Bottom of the lowest band, from local energies, in an orthorhombic lattice with space group Pbca

A particle in the infinite continuum has H = −∇² + V, where

V = −8 C₁ − 5 C₂ + 6 C₃
C₁ = cos x cos y cos z
C₂ = sin 2x sin y
C₃ = sin 2x cos y sin z

The coordinates are the phases bᵢ·r of the cell's reciprocal basis, so ∇² = ∂x² + 1.5∂y² + 2∂z², with energies in units of ħ²b₁²/2m. Reciprocal vectors G = (h, j, l) have integer entries, and |G|² = h² + 1.5j² + 2l². Bound the least energy E₀, which is measured from V's mean.

Bounds are rounded outwards (lower ones down, upper ones up). Percentages come from the printed numbers.

Term by term V ≥ −(8×1 + 5×1 + 6×1) = −19, and subdividing the cell proves V ≥ v = −9.86. To improve on E₀ ≥ −9.86, write H = (∇ + ∇S)†·(∇ + ∇S) + ε, with S real and periodic. Here ε = V + ∇²S − |∇S|² is the local energy of exp(−S). The first term is nonnegative and annihilates exp(−S), so min ε ≤ E₀ ≤ max ε (Barta).

Build S from C₁, C₂ and C₃. Each symmetrized wave C below has −∇²C = tC, so its coefficient in ∇Cᵢ·∇Cⱼ is that in CᵢCⱼ times (tᵢ + tⱼ − t)/2.

wave | t | size at most
C₁ | 4.5 | 1
C₂ | 5.5 | 1
C₃ | 7.5 | 1
C₄ = cos 2x | 4 | 1
C₅ = cos 2y | 6 | 1
C₆ = sin 2y sin z | 8 | 1
C₇ = cos 2z | 8 | 1
C₈ = sin x sin 2y cos z | 9 | 1
C₉ = sin x sin 2z | 9 | 1
C₁₀ = cos 2x cos 2y | 10 | 1
C₁₁ = cos 2x cos 2z | 12 | 1
C₁₂ = cos 2y cos 2z | 14 | 1
C₁₃ = sin x cos 2y sin 2z | 15 | 1
C₁₄ = cos 4x | 16 | 1
C₁₅ = sin 3x sin 2y cos z | 17 | 1
C₁₆ = sin 3x sin 2z | 17 | 1
C₁₇ = cos 2x cos 2y cos 2z | 18 | 1
C₁₈ = cos 4x cos 2y | 22 | 1
C₁₉ = sin 3x cos 2y sin 2z | 23 | 1
C₂₀ = cos 4x sin 2y sin z | 24 | 1
C₂₁ = cos 4x cos 2z | 24 | 1
C₂₂ = cos 4x cos 2y cos 2z | 30 | 1

C₁² = 1/8 + (1/8) C₄ + (1/8) C₅ + (1/8) C₇ + (1/8) C₁₀ + (1/8) C₁₁ + (1/8) C₁₂ + (1/8) C₁₇, so |∇C₁|² = 9/16 + (5/16) C₄ + (3/16) C₅ + (1/16) C₇ − (1/16) C₁₀ − (3/16) C₁₁ − (5/16) C₁₂ − (9/16) C₁₇
C₁C₂ = (1/4) C₈ + (1/4) C₁₅, so ∇C₁·∇C₂ = (1/8) C₈ − (7/8) C₁₅
C₁C₃ = (1/8) C₉ + (1/8) C₁₃ + (1/8) C₁₆ + (1/8) C₁₉, so ∇C₁·∇C₃ = (3/16) C₉ − (3/16) C₁₃ − (5/16) C₁₆ − (11/16) C₁₉
C₂² = 1/4 − (1/4) C₅ − (1/4) C₁₄ + (1/4) C₁₈, so |∇C₂|² = 11/8 − (5/8) C₅ + (5/8) C₁₄ − (11/8) C₁₈
C₂C₃ = (1/4) C₆ − (1/4) C₂₀, so ∇C₂·∇C₃ = (5/8) C₆ + (11/8) C₂₀
C₃² = 1/8 + (1/8) C₅ − (1/8) C₇ − (1/8) C₁₂ − (1/8) C₁₄ − (1/8) C₁₈ + (1/8) C₂₁ + (1/8) C₂₂, so |∇C₃|² = 15/16 + (9/16) C₅ − (7/16) C₇ − (1/16) C₁₂ + (1/16) C₁₄ + (7/16) C₁₈ − (9/16) C₂₁ − (15/16) C₂₂

For S = s₁C₁ + s₂C₂ + s₃C₃, ε has mean −0.5625 s₁² − 1.375 s₂² − 0.9375 s₃², and its terms include C₁ times −8 − 4.5 s₁, C₂ times −5 − 5.5 s₂ and C₃ times 6 − 7.5 s₃.

The coefficients −16/9, −10/11 and 0.8 would make ∇²S cancel V. Tuned for a term-by-term estimate, S = −0.4 C₁ − 0.41 C₂ + 0.72 C₃ gives
ε = −0.8071375 − 6.2 C₁ − 2.745 C₂ + 0.6 C₃ − 0.05 C₄ − 0.2165375 C₅ + 0.369 C₆ + 0.2168 C₇ − 0.041 C₈ + 0.108 C₉ + 0.01 C₁₀ + 0.03 C₁₁ + 0.0824 C₁₂ − 0.108 C₁₃ − 0.1374625 C₁₄ + 0.287 C₁₅ − 0.18 C₁₆ + 0.09 C₁₇ + 0.0043375 C₁₈ − 0.396 C₁₉ + 0.8118 C₂₀ + 0.2916 C₂₁ + 0.486 C₂₂.
The waves add up to at most 13.461 in size, so E₀ ≥ −14.27, which is no better than v.

Tuned for the true minimum, S = −0.96 C₁ − 0.41 C₂ + 0.55 C₃ gives
ε = −1.03313125 − 3.68 C₁ − 2.745 C₂ + 1.875 C₃ − 0.288 C₄ − 0.23789375 C₅ + 0.281875 C₆ + 0.07474375 C₇ − 0.0984 C₈ + 0.198 C₉ + 0.0576 C₁₀ + 0.1728 C₁₁ + 0.30690625 C₁₂ − 0.198 C₁₃ − 0.12396875 C₁₄ + 0.6888 C₁₅ − 0.33 C₁₆ + 0.5184 C₁₇ + 0.09879375 C₁₈ − 0.726 C₁₉ + 0.620125 C₂₀ + 0.17015625 C₂₁ + 0.28359375 C₂₂.
Subdivision proves −4.58 ≤ ε ≤ 4.3 everywhere.

Since min ε is concave in S, it can be maximized numerically, and then proved by subdivision. The listed waves join S in order of their terms' sizes in the last ε above. The shortfall is measured from the upper end of −2.969 ≤ E₀ ≤ −2.968, which Ritz's method and a Schur complement give in 476 fully symmetric functions (the ground state is positive, so it has that symmetry).

waves in S | rounded coefficients of C₁, C₂, C₃ | E₀ ≥ | relative shortfall | time
C₁, C₂ and C₃ | −0.95, −0.41, 0.54 | −4.58 | 54% | 0.4 s
+ C₁₅, C₁₉ | −0.94, −0.44, 0.53 | −4.56 | 54% (little gain) | 0.6 s
+ C₁₆, C₁₇, C₂₀ | −1.2, −0.59, 0.63 | −3.99 | 34% | 5.5 s
+ C₄, C₅, C₆, C₁₂, C₂₂ | −1.2, −0.63, 0.65 | −3.71 | 25% | 0.6 s
+ C₇, C₈, C₉, C₁₀, C₁₁, C₁₃, C₁₄, C₁₈, C₂₁ | −1.3, −0.63, 0.64 | −3.43 | 16% | 0.7 s
+ 22 more from the previous row's ε | −1.4, −0.69, 0.68 | −3.20 | 7.8% | 1.6 s

Add one wave to C₁, C₂ and C₃ and optimize again, for six of the 19 others. C₁₂ with a rounded coefficient of 0.026 gives E₀ ≥ −4.48 (removing 6.2% of the shortfall), C₁₇ with 0.034 gives −4.45 (8.1%) and C₂₀ with 0.032 gives −4.30 (17%). C₁₅, C₁₆ and C₁₉ each remove little or nothing.

Second-order perturbation theory gives −8²×(1/8)/4.5 − 5²×(1/4)/5.5 − 6²×(1/8)/7.5 ≈ −3.514, which is provably too low, by about 18% of |E₀|.